The head of the 1 ← 0 band of ¹²³Sb¹⁶O⁺

For the ¹Σ⁺ state of ¹²³Sb¹⁶O⁺, let ρ = r/(1.765 Å) > 0 be the scaled bond length and z = 1 − 1/ρ. At rotational quantum number J, in cm⁻¹,

H_J = 0.3823(−d²/dρ² + J(J + 1)/ρ²) + V, V = 614000z² − 690000z³ − 490000z⁴ − 350000z⁵ + 22000000z⁶.

The constant B = 0.3823 belongs to the reduced mass 14.153 u. V was fitted to B3LYP/def2-TZVPP energies from 1.59 to 2.03 Å (rms error 2 cm⁻¹ about its unrounded minimum) and made to keep a single well outside that range; the rounded numbers define H_J.

Its eigenvalues are E(v, J), v = 0, 1, …. The R branch has lines R(J) = E(1, J + 1) − E(0, J). Find a J at which they stop rising and turn back, and prove it. All claims are about this model, not about experiment.

Bounds, including derived ones, are rounded outwards (lower ones down, upper ones up). Widths come from the rounded bounds, not all of which are printed.

An uncertified grid solution has rotational constants B₀ = 0.381337 and B₁ = 0.379408. With m = J + 1 the lines are then near 961.49 + 0.760745m − 0.001929m², highest at J ≈ 196.2. The centrifugal term −4Dm³, with D = 0.3823²/614000 = 2.38×10⁻⁷, moves this to 173.6, and the grid's own lines peak at J = 171. A proof needs opposite signs for

R(171) − R(170) = E(1, 172) − E(1, 171) − E(0, 171) + E(0, 170),
R(172) − R(171) = E(1, 173) − E(1, 172) − E(0, 172) + E(0, 171).

Upper bounds alone decide neither. Sharp lower bounds up to v = 1 need a rough one on v = 2. Sturm's theorem gives V ≥ 470000(z + 0.0037)² − 29 on z < 1. This Kratzer potential has the exact levels 470000·1.0037²·(1 − g/n²) − 29, with g = 470000/0.3823 = 1229400.99 and n = v + ½ + √(g + (J + ½)²). Hence E(2, 170) ≥ 12963 (n = 1124.316047), E(2, 171) ≥ 13087.8 (n = 1124.468468), E(2, 172) ≥ 13213.3 (n = 1124.621760) and E(2, 173) ≥ 13339.5 (n = 1124.775922).

At J = 172, the 2 functions ρ^(1233 + k) exp(−1206ρ), k = 0, 1, have Ritz values θ = 11619.00, 12522.69, rounded up. The residuals (H − θᵢ)φᵢ of the Ritz vectors have the Gram matrix

G ≈ [187.4, −55.64; −55.64, 726.8].

The distances to 13213.3 are d = 1594, 690.6. Lehmann's lower bounds are the eigenvalues of the matrix form of Temple's formula,

θᵢδᵢⱼ − Gᵢⱼ/√(dᵢdⱼ) ≈ [11618.88, 0.05; 0.05, 12521.64],

namely E(0, 172) ≥ 11618.88 and E(1, 172) ≥ 12521.63.

The table's first two rows take their upper bounds from ρ^1233 to ρ^1234, times exp(−1206ρ), and each later row adds one power at either end. Widths of enclosures are relative to 2B = 0.7646, the spacing of lines near the band's origin. Bounds that are not printed are kept to 7 decimals. Lehmann's times leave out optimizing the Kratzer potential and the exponents.

lower bounds | width of E(0, 172) | width of E(1, 172) | R(171) − R(170) | R(172) − R(171) | time
Kratzer | 6140% | 16900% | [−176, 176] | [−176, 176] | 200 ms
Lehmann, 2 functions | 16% | 139% | [−1.3, 1.3] | [−1.2, 1.2] | 20 ms
Lehmann, 4 functions | 0.11% | 134% | [−1.1, 1.1] | [−1.1, 1.1] | 20 ms
Lehmann, 6 functions | 0.0062% | 0.099% | [−0.0003, 0.0014] | [−0.0054, −0.0037] | 30 ms
Lehmann, 8 functions | 1.3×10⁻⁵% | 0.0014% | [0.000520, 0.000540] | [−0.004572, −0.004547] | 30 ms
Lehmann, 10 functions | 1.3×10⁻⁵% | 3.9×10⁻⁵% | [0.0005307, 0.0005315] | [−0.0045584, −0.0045576] | 40 ms

Both signs are first decided with 8 functions. The last row gives

J | E(0, J) | E(1, J + 1) | R(J)
170 | [11366.9961080, 11366.9961081] | [12396.7873319, 12396.7873322] | [1029.7912238, 1029.7912242]
171 | [11492.6242835, 11492.6242836] | [12522.4160385, 12522.4160388] | [1029.7917549, 1029.7917553]
172 | [11618.9303243, 11618.9303244] | [12648.7175213, 12648.7175216] | [1029.7871969, 1029.7871973]

So the R branch of ¹²³Sb¹⁶O⁺ turns back at J = 171, about 68.3 cm⁻¹ above the band's origin. The rigid estimate 196.2 is 25 lines too late, and the corrected one, 173.6, is 3 lines too late.

Gaps and ratios use the printed bounds unless stated. Intermediate decimals and uncertified values are each rounded from full precision.